Two-electron density-matrix bounds for 1,2-dioxetane (C₂H₄O₂), (12e, 12o)

The model geometry is C2v, with these bond lengths in Å: C1–C2 1.52; C1–O2, C2–O1 1.44; O1–O2 1.43; C1–H1, C1–H2, C2–H3, C2–H4 1.09. Angle: H1–C1–C2 117°. Dihedrals: H1–C1–C2–O1 −113°, O2–C1–C2–O1 0°. H is the Coulomb Hamiltonian of 12 electrons in the 12 natural orbitals of a ¹A₁ CASSCF/cc-pVDZ solution, with 10 inner orbitals (5 a₁, 1 a₂, 1 b₁, 3 b₂) kept full. This finite model is defined by its integrals in double precision, and its lower bounds say nothing about the continuum.

Orbitals (C2v labels; main atomic weights):
1 (b₂): σ(C–H); H 1s 40%, C 2s 36%
2 (a₁): σ(C–H); H 1s 44%, C 2p 30%
3 (b₁): σ(C–H); C 2p 60%, H 1s 39%
4 (a₂): σ(C–H); H 1s 50%, C 2p 50%
5 (a₁): mixed; O 2p 61%, C 2p 34%
6 (b₂): mixed; O 2p 61%, C 2p 30%
7 (a₁): σ*(C–O); C 2p 43%, O 2p 27%
8 (b₂): σ*(C–C, C–O); C 2p 37%, O 2p 27%, C 2s 22%
9 (b₁): σ*(C–H); H 1s 58%, C 2p 32%
10 (a₁): σ*(C–H); H 1s 51%, C 2s 23%
11 (a₂): σ*(C–H); H 1s 49%, C 2p 46%
12 (b₂): σ*(C–H); H 1s 49%, C 2p 31%

The determinant Φ with occupations |222222000000⟩ lies at −227.6468 hartree. E is H's lowest singlet eigenvalue, in millihartree (mEh) from there, and −E will be called the correlation energy. How closely does each positivity condition bound E, and what does it forbid?

Energy bounds are rounded outwards (lower ones down, upper ones up). The gaps and percentages that follow come from the printed numbers, and are rounded down where marked ≥.

⟨H⟩ is linear in the one- and two-electron density matrices (the moments), so its minimum under conditions that every state obeys is a lower bound, here certified in interval arithmetic. The minimizing moments are called the optimum. With annihilators a, occupations n = a†a and their total N, ⟨B†B⟩ ≥ 0 for any linear combination B of monomials aa (D), a†a† (Q) or a†a (G). For aaa (T1) or a†aa (T2), the three-electron terms cancel in ⟨B†B + BB†⟩ ≥ 0. The moments are spin-invariant, and obey the sum rules ⟨X(N − 12)⟩ = ⟨XS_z⟩ = 0 for X = 1 or a†a. So the 12 electrons form 21 singlet and 45 triplet pairs, as do the 12 holes. The 1,446 distinct moments fill blocks of these sizes.
operators | A₁ | A₂ | B₁ | B₂
D, Q, spin 0 | 26 | 16 | 16 | 20
D, Q, spin 1 | 14 | 16 | 16 | 20
G, spin 0 | 40 | 32 | 32 | 40
G, spin 1 | 40 | 32 | 32 | 40
T1, spin 1/2 | 148 | 138 | 138 | 148
T1, spin 3/2 | 52 | 58 | 58 | 52
T2, spin 1/2 | 448 | 416 | 416 | 448
T2, spin 3/2 | 200 | 196 | 196 | 200

H couples Φ by V = 195 mEh to a function with occupations |222211110000⟩ that lies Δ = 2303 above it, so those two alone reach about Δ/2 − √(V² + Δ²/4) = −16. Full CI (57,008 ¹A₁ functions) gives a state Ψ with the leading weights |222222000000⟩ 0.936, |222211110000⟩ 0.011, |221122001010⟩ 0.0042, |222220200000⟩ 0.0034, |222202200000⟩ 0.0031, |222220020000⟩ 0.0030 and occupations 1.983, 1.982, 1.980, 1.977, 1.975, 1.970, 0.029, 0.027, 0.020, 0.019, 0.019, 0.019. Ψ proves E ≤ −128.2508 and is numerically exact, so a lower bound's gap to that is its own slack. Among cheaper upper bounds, CISD (193 functions) gives −121.4, CISDT (1,523 functions) gives −121.7 and CISDTQ (7,174 functions) gives −128.060.

In the ladder, Pauli caps each spin orbital at one electron. An eigenvalue is the least value of a condition's mean square over B with coefficients of norm 1, and the last column has those below −10⁻⁵ of the next two conditions, at each optimum.
conditions | E ≥ | gap | gap over −E | seconds | eigenvalues
D | −10083 | 9954.7492 | 7762% | 1.1 | Q −4.9, G −29
D+Pauli | −7674 | 7545.7492 | 5884% | 1.0 | Q −1.0, G −9.9
DQ | −2986 | 2857.7492 | 2228% | 1.1 | G −5.0, T1 −0.50
DG | −142.19 | 13.9392 | 11% | 1.7 | Q −0.025, T1 −0.025
DQG | −138.84 | 10.5892 | 8.3% | 1.8 | T1 −0.0056, T2 −0.011
DQG+T1 | −130.71 | 2.4592 | 1.9% | 6.1 | T2 −0.0079
DQG+T2 | −128.4225 | 0.1717 | 0.13% | 42 | –
DQG+T1+T2 | −128.4225 | 0.1717 | 0.13% | 47 | –

D alone lets orbital 1 [σ(C–H)] hold 5.14 electrons, and Pauli closes 24% of the D gap.

The D+Pauli optimum violates Q, for example on orbitals 5, 6 [mixed]. For B = a†₅↑a†₆↓, B†B = (1−n₅↑)(1−n₆↓) = 1 − n₅↑ − n₆↓ + n₅↑n₆↓ has the mean 0.006 in Ψ, but −0.979 in that optimum. In all, Q closes 62% of the D+Pauli gap. Imposing this inequality alone gives E ≥ −7594, or 1.7% of the gain from Q. All of Q on these 2 orbitals gives E ≥ −7115, or 12% of that gain.

The DQ optimum violates G, for example on orbitals 3, 4 [σ(C–H)] and 9, 11 [σ*(C–H)]. Take B₁ = a†₃↑a₉↑ and B₂ = a†₄↓a₁₁↓.
rounded mean of | Ψ | DQ
B₁†B₁ = (1−n₃↑)n₉↑ = n₉↑ − n₃↑n₉↑ | 0.004 | −0.248
B₂†B₂ = (1−n₄↓)n₁₁↓ = n₁₁↓ − n₄↓n₁₁↓ | 0.005 | −0.254
B₁†B₂ = a†₉↑a₃↑a†₄↓a₁₁↓ = −a†₄↓a†₉↑a₁₁↓a₃↑ | 0.001 | −1.452
The last column's −0.254 for B₂ is already impossible, and the cross term makes it worse. For B = B₁ + B₂, ⟨B†B⟩ = −0.248 − 0.254 − 2×1.452 = −3.406, against 0.011 in Ψ. In all, G closes 99.6% of the DQ gap. Imposing this 2×2 block alone gains next to nothing. All of G on these 4 orbitals gains next to nothing.

The DG optimum violates Q, for example on orbitals 4 [σ(C–H)] and 6 [mixed]. Take B₁ = a†₄↑a†₄↓ and B₂ = a†₆↑a†₆↓.
rounded mean of | Ψ | DG
B₁†B₁ = (1−n₄↑)(1−n₄↓) = 1 − n₄↑ − n₄↓ + n₄↑n₄↓ | 0.0036 | 0.0054
B₂†B₂ = (1−n₆↑)(1−n₆↓) = 1 − n₆↑ − n₆↓ + n₆↑n₆↓ | 0.0074 | 0.0044
B₁†B₂ = a₄↓a₄↑a†₆↑a†₆↓ = a†₆↑a†₆↓a₄↓a₄↑ | 0.0007 | −0.0079
In the last column the cross term's size exceeds the Cauchy–Schwarz limit √(0.0054×0.0044) = 0.0049. For B = B₁ + B₂, ⟨B†B⟩ = 0.0054 + 0.0044 − 2×0.0079 = −0.0060, against 0.0124 in Ψ. In all, Q closes 24% of the DG gap. Imposing this 2×2 block alone gains next to nothing. All of Q on these 2 orbitals gains next to nothing.

The DQG optimum violates T1, for example on orbitals 1 [σ(C–H)] and 9, 12 [σ*(C–H)]. Take B₁ = a₁₂↑a₉↓a₁↑ and B₂ = a₁₂↑a₉↑a₁↓ (braces are anticommutators).
rounded mean of | Ψ | DQG
{B₁†, B₁} = n₁↑n₉↓n₁₂↑ + (1−n₁↑)(1−n₉↓)(1−n₁₂↑) = 1 − n₁↑ − n₉↓ − n₁₂↑ + n₁↑n₉↓ + n₁↑n₁₂↑ + n₉↓n₁₂↑ | 0.0058 | 0.0015
{B₂†, B₂} = n₁↓n₉↑n₁₂↑ + (1−n₁↓)(1−n₉↑)(1−n₁₂↑) | 0.0050 | 0.0008
{B₁†, B₂} = [n₁₂↑ + (1−n₁₂↑)]a†₁↑a†₉↓a₉↑a₁↓ = a†₁↑a†₉↓a₉↑a₁↓ | 0.0004 | 0.0019
In the last column the cross term's size exceeds the Cauchy–Schwarz limit √(0.0015×0.0008) = 0.0011. For B = B₁ − B₂, ⟨B†B + BB†⟩ = 0.0015 + 0.0008 − 2×0.0019 = −0.0015, against 0.0100 in Ψ. In all, T1 closes 77% of the DQG gap. Imposing this 2×2 block alone gains next to nothing. All of T1 on these 3 orbitals gains next to nothing.

The DQG optimum violates T2, for example on orbitals 5, 6 [mixed], 7 [σ*(C–O)] and 8 [σ*(C–C, C–O)]. Take B₁ = a†₆↓a₈↑a₅↑ and B₂ = a†₈↓a₈↑a₇↑.
rounded mean of | Ψ | DQG
{B₁†, B₁} = n₅↑(1−n₆↓)n₈↑ + (1−n₅↑)n₆↓(1−n₈↑) = n₆↓ − n₅↑n₆↓ + n₅↑n₈↑ − n₆↓n₈↑ | 0.0080 | 0.0087
{B₂†, B₂} = n₇↑n₈↑(1−n₈↓) + (1−n₇↑)(1−n₈↑)n₈↓ | 0.0022 | 0.0000
{B₁†, B₂} = [n₈↑ + (1−n₈↑)]a†₅↑a†₈↓a₇↑a₆↓ = a†₅↑a†₈↓a₇↑a₆↓ | 0.0012 | 0.0017
In the last column B₂ has a mean square of about zero, which by Cauchy–Schwarz leaves no room for such a cross term. For B = B₁ − 4B₂, ⟨B†B + BB†⟩ = 0.0087 + 16×0.0000 − 8×0.0017 = −0.0049, against 0.0336 in Ψ. In all, T2 closes 98% of the DQG gap. Imposing this 2×2 block alone gains next to nothing. All of T2 on these 4 orbitals gains next to nothing.

T2 closes 93% of the DQG+T1 gap. Its eigenvalue −0.0079 at that optimum belongs to B = 0.28 a†₅↓a₆↓a₆↑ + 0.28 a†₈↑a₇↑a₆↑ + 0.28 a†₇↓a₈↓a₆↑ + 0.27 a†₇↑a₈↑a₆↑ + 0.25 a†₈↓a₇↓a₆↑ + …

The optima's moments, here and above, are uncertified. In this selection, n with no arrow counts both spins, and S is an orbital's spin.
rounded mean of | Ψ | DQG+T1+T2 | DQG+T1 | DQG | DQ
n₁ | 1.983 | 1.983 | 1.983 | 1.980 | 1.000
n₂ | 1.982 | 1.982 | 1.982 | 1.980 | 1.000
n₃ | 1.980 | 1.980 | 1.979 | 1.979 | 1.000
n₄ | 1.977 | 1.977 | 1.975 | 1.975 | 1.000
n₅ | 1.975 | 1.975 | 1.975 | 1.973 | 1.000
n₆ | 1.970 | 1.969 | 1.968 | 1.967 | 1.000
n₇ | 0.029 | 0.030 | 0.031 | 0.032 | 1.000
n₈ | 0.027 | 0.027 | 0.027 | 0.027 | 1.000
n₉ | 0.020 | 0.020 | 0.021 | 0.024 | 1.000
n₁₀ | 0.019 | 0.019 | 0.020 | 0.021 | 1.000
n₁₁ | 0.019 | 0.019 | 0.019 | 0.022 | 1.000
n₁₂ | 0.019 | 0.019 | 0.019 | 0.021 | 1.000
a†₇↑a†₇↓a₆↓a₆↑ | −0.059 | −0.059 | −0.060 | −0.062 | 0.128
a†₇↑a†₇↓a₅↓a₅↑ | −0.057 | −0.057 | −0.057 | −0.059 | −0.114
a†₈↑a†₈↓a₆↓a₆↑ | −0.056 | −0.056 | −0.058 | −0.062 | −0.052
S₅·S₆ | −0.009 | −0.009 | −0.008 | −0.009 | −0.008
S₇·S₈ | −0.009 | −0.009 | −0.008 | −0.009 | −0.059

So −128.4225 ≤ E ≤ −128.2508. CISD provably holds at least 121.4/138.84 ≥ 87.4% of the correlation energy by DQG, and 121.4/128.4225 ≥ 94.5% by DQG+T1+T2.